Three Coulomb attractions of strengths 2, 1 and 3 between masses 3, 4 and 6

In the 3D continuum (ħ = 1), three particles with masses 3, 4 and 6 have
H = p₁²/6 + p₂²/8 + p₃²/12 − 2/r₁₂ − 1/r₁₃ − 3/r₂₃.
E is the bottom of the spectrum at zero total momentum.

Final and intermediate bounds are rounded outwards (lower ones down, upper ones up), with their coefficients rounded in the safe direction and the minima after the result to the nearest. Gaps come from the printed bounds.

1. Pairs. If the momentum k is conjugate to a separation r, then ak² − g/r is a hydrogen atom, so at least −g²/(4a). A sum of such terms is at least the sum of their minima. If each particle splits its kinetic energy equally among its pairs, they get a = 7/48, 1/8, 5/48, and E ≥ −(4/(7/48) + 1/(1/8) + 9/(5/48))/4 = −1066/35 ≥ −30.46.

2. Pairs at zero total momentum. Each of these momenta is conjugate to its pair's separation, and is squared using p₁ + p₂ + p₃ = 0:
k₁₂ = 3p₁/4 − p₂/4, k₁₂² = 3p₁²/4 + p₂²/4 − 3p₃²/16
k₁₃ = 0.8p₁ − p₃/5, k₁₃² = 0.8p₁² − 0.16p₂² + p₃²/5
k₂₃ = 0.48p₂ − 0.52p₃, k₂₃² = −0.2496p₁² + 0.48p₂² + 0.52p₃²
The kinetic energy is at least 0.188k₁₂² + 0.0919k₁₃² + 0.192k₂₃², term by term:
p₁²: (3/4)·0.188 + 0.8·0.0919 − 0.2496·0.192 ≤ 1/6
p₂²: (1/4)·0.188 − 0.16·0.0919 + 0.48·0.192 ≤ 1/8
p₃²: −(3/16)·0.188 + 0.2·0.0919 + 0.52·0.192 ≤ 1/12
So E ≥ −(4/0.188 + 1/0.0919 + 9/0.192)/4 ≥ −19.76.

3. Local energy. The positive ψ = exp(−24r₁₂/7 − 2r₁₃ − 7.2r₂₃) cancels every 1/r, and by Barta's inequality E is at least the least value of
Hψ/ψ = −24/7 − 1 − 10.8 − (16/7)·cos θ₁ − (216/35)·cos θ₂ − 2.4·cos θ₃,
where θᵢ is the triangle's angle at i. With unit vectors eᵢ along the opposite sides, taken round the triangle, Σ wᵢ cos θᵢ = w₁w₂w₃(Σ 1/wᵢ² − |Σ eᵢ/wᵢ|²)/2. Dropping the square leaves ((216/35)·2.4/(16/7) + (216/35)·(16/7)/2.4 + 2.4·(16/7)/(216/35))/2 = 73021/11025. So E ≥ −21.86.

4. A trial state. Any state's mean energy bounds E from above. Put r₁₂ = x + y, r₁₃ = x + z, r₂₃ = y + z, with volume r₁₂r₁₃r₂₃ dx dy dz. For the weight exp(−αx − βy − γz), let Π = αβγ. In units of 1/Π³, the overlap (the integral of 1) is 2(α + β + γ)(αβ + αγ + βγ) − 4Π, and the integral of 1/r₁₂ is 2α²β² + (α + β + γ)Π. By parts, ψ = e^(−F) has ⟨p²⟩ = ⟨∇²F⟩/2. Take ψ = exp(−r₁₂ − r₁₃ − 5r₂₃/2).
ψ² has (α, β, γ) = (4, 7, 7), Π = 196 and overlap 2·18·105 − 4·196 = 2996. 1/r₁₂ gives 2·28² + 3528 = 5096, 1/r₁₃ gives 2·28² + 3528 = 5096 and 1/r₂₃ gives 2·49² + 3528 = 8330.
Then p₁² gives 5096 + 5096 = 10192, p₂² gives 5096 + (5/2)·8330 = 25921 and p₃² gives 5096 + (5/2)·8330 = 25921. The kinetic energy is (1/6)·10192 + (1/8)·25921 + (1/12)·25921 = 56791/8 and the net attraction is 2·5096 + 5096 + 3·8330 = 40278.
Multiplying the exponents by λ gives ⟨H⟩ ≤ 2.3695λ² − 13.443λ. At λ ≈ 2.837, E ≤ −13.443²/(4·2.3695) ≤ −19.06.

Result: −19.76 ≤ E ≤ −19.06. Relative to the trial state's total binding, 19.06, the gaps are 59.8% (equal shares), 3.7% (tuned shares) and 14.7% (local energy). A large basis gives −19.12 (uncertified), 0.64 above the lower bound and 0.06 below the upper.

Since ⟨k²⟩ ≥ ⟨1/r⟩², step 2 also shows that the true ground state has Σ a(⟨1/r⟩ − g/(2a))² ≤ 19.76 − 19.06 = 0.7. Hence
⟨1/r₁₂⟩ lies within √(0.7/0.188) of 2/(2·0.188), so between 3.38 and 7.25; the trial state has 4.83.
⟨1/r₁₃⟩ lies within √(0.7/0.0919) of 1/(2·0.0919), so between 2.68 and 8.21; the trial state has 4.83.
⟨1/r₂₃⟩ lies within √(0.7/0.192) of 3/(2·0.192), so between 5.90 and 9.73; the trial state has 7.89.

Second case. Three particles with masses 3, 4 and 6 have
H = p₁²/6 + p₂²/8 + p₃²/12 − 2/r₁₂ − 1/r₁₃ − 6/r₂₃.

1. Pairs. If each particle splits its kinetic energy equally among its pairs, they get a = 7/48, 1/8, 5/48, and E ≥ −(4/(7/48) + 1/(1/8) + 36/(5/48))/4 = −3334/35 ≥ −95.26.

2. Pairs at zero total momentum.
k₁₂ = 0.9p₁ − p₂/10, k₁₂² = 0.9p₁² + p₂²/10 − 0.09p₃²
k₁₃ = 0.9p₁ − p₃/10, k₁₃² = 0.9p₁² − 0.09p₂² + p₃²/10
k₂₃ = 0.56p₂ − 0.44p₃, k₂₃² = −0.2464p₁² + 0.56p₂² + 0.44p₃²
The kinetic energy is at least 0.165k₁₂² + 0.0763k₁₃² + 0.205k₂₃², term by term:
p₁²: 0.9·0.165 + 0.9·0.0763 − 0.2464·0.205 ≤ 1/6
p₂²: 0.1·0.165 − 0.09·0.0763 + 0.56·0.205 ≤ 1/8
p₃²: −0.09·0.165 + 0.1·0.0763 + 0.44·0.205 ≤ 1/12
So E ≥ −(4/0.165 + 1/0.0763 + 36/0.205)/4 ≥ −53.24.

3. Local energy. The positive ψ = exp(−24r₁₂/7 − 2r₁₃ − 14.4r₂₃) cancels every 1/r, and by Barta's inequality E is at least the least value of
Hψ/ψ = −24/7 − 1 − 43.2 − (16/7)·cos θ₁ − (432/35)·cos θ₂ − 4.8·cos θ₃,
where θᵢ is the triangle's angle at i. With unit vectors eᵢ along the opposite sides, taken round the triangle, Σ wᵢ cos θᵢ = w₁w₂w₃(Σ 1/wᵢ² − |Σ eᵢ/wᵢ|²)/2. Here that vector's length is at least 7/16 − 35/432 − 5/24 ≥ 0, so the cosine terms are largest on a line with particle 1 in the middle, where they give 432/35 + 4.8 − 16/7 = 104/7. So E ≥ −62.49.

4. A trial state. Take ψ = exp(−r₁₂ − r₁₃ − 9r₂₃/2).
ψ² has (α, β, γ) = (4, 11, 11), Π = 484 and overlap 2·26·209 − 4·484 = 8932. 1/r₁₂ gives 2·44² + 12584 = 16456, 1/r₁₃ gives 2·44² + 12584 = 16456 and 1/r₂₃ gives 2·121² + 12584 = 41866.
Then p₁² gives 16456 + 16456 = 32912, p₂² gives 16456 + (9/2)·41866 = 204853 and p₃² gives 16456 + (9/2)·41866 = 204853. The kinetic energy is (1/6)·32912 + (1/8)·204853 + (1/12)·204853 = 1155913/24 and the net attraction is 2·16456 + 16456 + 6·41866 = 300564.
Multiplying the exponents by λ gives ⟨H⟩ ≤ 5.3922λ² − 33.650λ. At λ ≈ 3.120, E ≤ −33.650²/(4·5.3922) ≤ −52.49.

Result: −53.24 ≤ E ≤ −52.49. Relative to the trial state's total binding, 52.49, the gaps are 81.5% (equal shares), 1.4% (tuned shares) and 19.1% (local energy). A large basis gives −52.56 (uncertified).

In the trial state at λ = 3.120, ⟨p₁²⟩ ≈ 35.869, ⟨p₂²⟩ ≈ 223.26 and ⟨p₃²⟩ ≈ 223.26. The pair terms of step 2 then average:
12: 0.165·34.515 − 2·5.7482 ≈ −5.80, against the minimum −6.06
13: 0.0763·34.515 − 5.7482 ≈ −3.11, against the minimum −3.28
23: 0.205·214.42 − 6·14.624 ≈ −43.79, against the minimum −43.90

Third case. Three particles with masses 3, 4 and 6 have
H = p₁²/6 + p₂²/8 + p₃²/12 − 2/r₁₂ − 4/r₁₃ − 1/r₂₃.

1. Pairs. If each particle splits its kinetic energy equally among its pairs, they get a = 7/48, 1/8, 5/48, and E ≥ −(4/(7/48) + 16/(1/8) + 1/(5/48))/4 = −1444/35 ≥ −41.26.

2. Pairs at zero total momentum.
k₁₂ = 0.3p₁ − 0.7p₂, k₁₂² = 0.3p₁² + 0.7p₂² − 0.21p₃²
k₁₃ = 0.56p₁ − 0.44p₃, k₁₃² = 0.56p₁² − 0.2464p₂² + 0.44p₃²
k₂₃ = 0.8p₂ − p₃/5, k₂₃² = −0.16p₁² + 0.8p₂² + p₃²/5
The kinetic energy is at least 0.166k₁₂² + 0.231k₁₃² + 0.082k₂₃², term by term:
p₁²: 0.3·0.166 + 0.56·0.231 − 0.16·0.082 ≤ 1/6
p₂²: 0.7·0.166 − 0.2464·0.231 + 0.8·0.082 ≤ 1/8
p₃²: −0.21·0.166 + 0.44·0.231 + 0.2·0.082 ≤ 1/12
So E ≥ −(4/0.166 + 16/0.231 + 1/0.082)/4 ≥ −26.39.

3. Local energy. The positive ψ = exp(−24r₁₂/7 − 8r₁₃ − 2.4r₂₃) cancels every 1/r, and by Barta's inequality E is at least the least value of
Hψ/ψ = −24/7 − 16 − 1.2 − (64/7)·cos θ₁ − (72/35)·cos θ₂ − 3.2·cos θ₃,
where θᵢ is the triangle's angle at i. With unit vectors eᵢ along the opposite sides, taken round the triangle, Σ wᵢ cos θᵢ = w₁w₂w₃(Σ 1/wᵢ² − |Σ eᵢ/wᵢ|²)/2. Here that vector's length is at least 35/72 − 7/64 − 5/16 ≥ 0, so the cosine terms are largest on a line with particle 2 in the middle, where they give 64/7 + 3.2 − 72/35 = 72/7. So E ≥ −30.92.

4. A trial state. Take ψ = exp(−3r₁₂/2 − 4r₁₃ − 2r₂₃).
ψ² has (α, β, γ) = (11, 7, 12), Π = 924 and overlap 2·30·293 − 4·924 = 13884. 1/r₁₂ gives 2·77² + 27720 = 39578, 1/r₁₃ gives 2·132² + 27720 = 62568 and 1/r₂₃ gives 2·84² + 27720 = 41832.
Then p₁² gives (3/2)·39578 + 4·62568 = 309639, p₂² gives (3/2)·39578 + 2·41832 = 143031 and p₃² gives 4·62568 + 2·41832 = 333936. The kinetic energy is (1/6)·309639 + (1/8)·143031 + (1/12)·333936 = 778507/8 and the net attraction is 2·39578 + 4·62568 + 41832 = 371260.
Multiplying the exponents by λ gives ⟨H⟩ ≤ 7.0091λ² − 26.740λ. At λ ≈ 1.908, E ≤ −26.740²/(4·7.0091) ≤ −25.50.

Result: −26.39 ≤ E ≤ −25.50. Relative to the trial state's total binding, 25.50, the gaps are 61.8% (equal shares), 3.5% (tuned shares) and 21.3% (local energy). A large basis gives −25.58 (uncertified).

In the trial state at λ = 1.908, ⟨p₁²⟩ ≈ 81.189, ⟨p₂²⟩ ≈ 37.504 and ⟨p₃²⟩ ≈ 87.560. The pair terms of step 2 then average:
12: 0.166·32.222 − 2·5.4390 ≈ −5.53, against the minimum −6.02
13: 0.231·74.751 − 4·8.5984 ≈ −17.13, against the minimum −17.32
23: 0.082·34.525 − 5.7487 ≈ −2.92, against the minimum −3.05